Electrons at fillings 1/4, 3/8 and 3/5 of graphene's N = 1 Landau level, between two metal gates

Spin-polarized electrons on the infinite plane are confined to graphene's N = 1 Landau level, with ν particles per flux quantum. Lengths are in magnetic lengths ℓ, and energies in e²/ℓ. Metal planes lie at distance 1 on both sides. The pair potential is v(r) = Σⱼ (−1)ʲ/√(r² + 4j²), summed over all integers j, with transform v̂(k) = 2π tanh(k)/k. The level's form factor is F = 1 − (1/4)x, with x = k². We bound ε, the least interaction energy per particle less the uniform mean field, in this projected model.

Bounds are rounded outwards: lower ones and their terms down, and upper ones (the trial states' energies) up. Gaps and percentages come from the printed numbers.

The guiding centres Rⱼ have a structure factor s = ⟨|Σⱼ exp(ik·Rⱼ)|²⟩/N ≥ 0, averaged over angles and without the mean density's peak. Write x = k² and [f] = ∫s f exp(−x/2) dx. A particle has on average aₘ = 2ν − 2(−1)ᵐ + [Lₘ] ≥ 0 partners of relative angular momentum m, with Laguerre's Lₘ(x). The statistics make aₘ = 0 for even m. Pairs of holes can't be negative in number either, so aₘ ≥ 8 − 4/ν for odd m. With U = (1 − (1/4)x)² v̂/(4π), ε = ε₀ + [U]/2, where ε₀ = −½∫U exp(−x/2) dx = −0.19045, rounded down. Since s ≥ 0, any W ≤ U has [W] ≤ [U]. A certificate is a W whose moment the constraints bound from below. Interval arithmetic proves each inequality for all x > 0.

Those are the pair constraints. For three-fermion operators O, ⟨O†O + OO†⟩ ≥ 0 gives matrix conditions on the same unknowns. T2 is for a pair with odd m and a hole with angular momentum j about it, up to some m + j. Its diagonal is aₘ/4 + [ψ] ≥ 1, where ψ = 2(i!/(i + l)!) xˡ Lᵢ⁽ˡ⁾(x)² exp(−x/2), i = min(m, j) and l = |m − j|. T1 is for three particles, up to some total angular momentum, and starts with 3a₁ + a₃ ≥ 16 − 16/(3ν).

ν = 1/4. Use T2 for m = 1 and j = 2, with ψ = x(2 − x)² exp(−x/2).
W = 0.2109L₀ + 0.095675L₁ + 0.0356L₂ + 0.0035L₃ + 0.0135ψ = 0.345675 − 0.177375x + 0.0461x²/2 − 0.0035x³/6 + 0.0135ψ ≤ U

x | 0.5 | 1 | 2 | 4 | 7 | 10.3 | 15
U | 0.3296 | 0.2142 | 0.0785 | 0 | 0.1052 | 0.3852 | 0.9755
W | 0.2745 | 0.1990 | 0.0785 | −0.0031 | 0.1048 | 0.3822 | 0.9215

So [W] = 0.30815 − 0.69135ν + 0.0923a₁ + 0.0035a₃ + 0.0135(a₁/4 + [ψ] − 1), and ε ≥ −0.19045 + 0.06765 = −0.12280.

ν = 3/8.
W = 0.20123L₀ + 0.08584L₁ + 0.03819L₂ + 0.00601L₃ = 0.33127 − 0.18025x + 0.05622x²/2 − 0.00601x³/6 ≤ U

x | 0.5 | 1 | 2 | 2.7 | 4 | 8 | 15
U | 0.3296 | 0.2142 | 0.0785 | 0.0298 | 0 | 0.1755 | 0.9755
W | 0.2480 | 0.1781 | 0.0752 | 0.0298 | −0.0041 | 0.1755 | 0.5716

So [W] ≥ 0.05737 + 0.06781a₁ + 0.00601(3a₁ + a₃ − 16/9), and ε ≥ −0.19045 + 0.02868 = −0.16177.

ν = 3/5.
W = 0.2021L₀ + 0.0864L₁ + 0.0387L₂ + 0.0067L₃ = 0.3339 − 0.1839x + 0.0588x²/2 − 0.0067x³/6 ≤ U

x | 0.5 | 1 | 2 | 2.8 | 4 | 7.2 | 10 | 15
U | 0.3296 | 0.2142 | 0.0785 | 0.0251 | 0 | 0.1181 | 0.3545 | 0.9755
W | 0.2492 | 0.1783 | 0.0748 | 0.0250 | −0.0028 | 0.1171 | 0.3182 | 0.4217

So [W] ≥ 0.03076 + 0.0663(a₁ − 4/3) + 0.0067(3a₁ + a₃ − 64/9), and ε ≥ −0.19045 + 0.01538 = −0.17507.

Upper bounds come from Hartree–Fock states. Uniform occupation gives νε₀, and each density wave adds its direct energy less its exchange. Laughlin's 1/p state has aₘ = 0 for m < p, so its energy is at most the largest that the constraints then allow. Three crystals that converged poorly are left out.

State | ν = 1/4 | ν = 3/8 | ν = 3/5
uniform occupation | −0.0476 | −0.0714 | −0.1142
stripes | −0.0955 (period 4.2) | −0.1211 (period 3.9) | −0.1468 (period 3.9)
triangular Wigner crystal | −0.1108 | −0.1332 | −0.1539 (of holes)
triangular crystal of 2-particle bubbles | −0.0591 | −0.1060 | −0.1387 (of holes)
Laughlin fluid | −0.0867 (1/3 with quasiholes) | – | –
domains of Laughlin's 1/3 and 2/3 | – | −0.1190 | −0.1411

Optimized lower bounds follow, first from the pair constraints up to a given m, and last with one group of them left out.

Constraints | ν = 1/4 | ν = 3/8 | ν = 3/5 | Time
s ≥ 0 alone | −0.1905 | −0.1905 | −0.1905 | –
m ≤ 1 | −0.1669 | −0.1839 | −0.1876 | 0.03 s
m ≤ 3 | −0.1235 | −0.1658 | −0.1787 | 0.06 s
m ≤ 5 | −0.1209 | −0.1637 | −0.1767 | 0.04 s
m ≤ 7 | −0.1209 | −0.1637 | −0.1767 | 0.06 s
m ≤ 11 | −0.1207 | −0.1625 | −0.1760 | 0.09 s
m ≤ 15 | −0.1205 | −0.1625 | −0.1760 | 0.1 s
m ≤ 19 | −0.1205 | −0.1624 | −0.1759 | 0.1 s
pairs and T1 to 15 | −0.1205 | −0.1607 | −0.1742 | 0.2 s
pairs and T2 to 4 | −0.1205 | −0.1624 | −0.1759 | 0.2 s
pairs and T2 to 10 | −0.1200 | −0.1566 | −0.1708 | 0.5 s
pairs and T1 to 15 and T2 to 16 | −0.1189 | −0.1564 | −0.1701 | 1.4 s
m ≤ 19 without the statistics' zeros | −0.1207 | −0.1654 | −0.1785 | –
m ≤ 19 without aₘ ≥ 0 | −0.1840 | −0.1851 | −0.1759 | –
m ≤ 19 without hole pairs | – | – | −0.1870 | –

With gaps relative to the best trial state's gain over uniform occupation:
At ν = 1/4, −0.1189 ≤ ε ≤ −0.1108 (13%); T1 and T2 close 16% of the gap that pairs leave.
At ν = 3/8, −0.1564 ≤ ε ≤ −0.1332 (38%); T1 and T2 close 21% of the gap that pairs leave.
At ν = 3/5, −0.1701 ≤ ε ≤ −0.1539 (41%); T1 and T2 close 26% of the gap that pairs leave.

The first amplitudes at the relaxations' optima are uncertified, and 0 means under 0.0005.

m | 1 | 3 | 5 | 7
pseudopotential Vₘ | 0.127 | 0.0212 | 0.00437 | 0.00121
ν = 1/4: aₘ with pair constraints | 0 | 0 | 0.60 | 5.27
with T1 and T2 | 0 | 0 | 2.14 | 1.76
in the best trial state | 0.06 | 0.54 | 1.42 | 1.78
ν = 3/8: aₘ with pair constraints | 0 | 1.37 | 4.63 | 0.56
with T1 and T2 | 0 | 2.38 | 2.21 | 1.20
in the best trial state | 0.46 | 1.80 | 2.13 | 1.34
ν = 3/5: aₘ with pair constraints | 1.33 | 2.69 | 4.22 | 1.40
with T1 and T2 | 1.37 | 3.33 | 2.50 | 1.82
in the best trial state | 1.72 | 2.68 | 2.74 | 2.19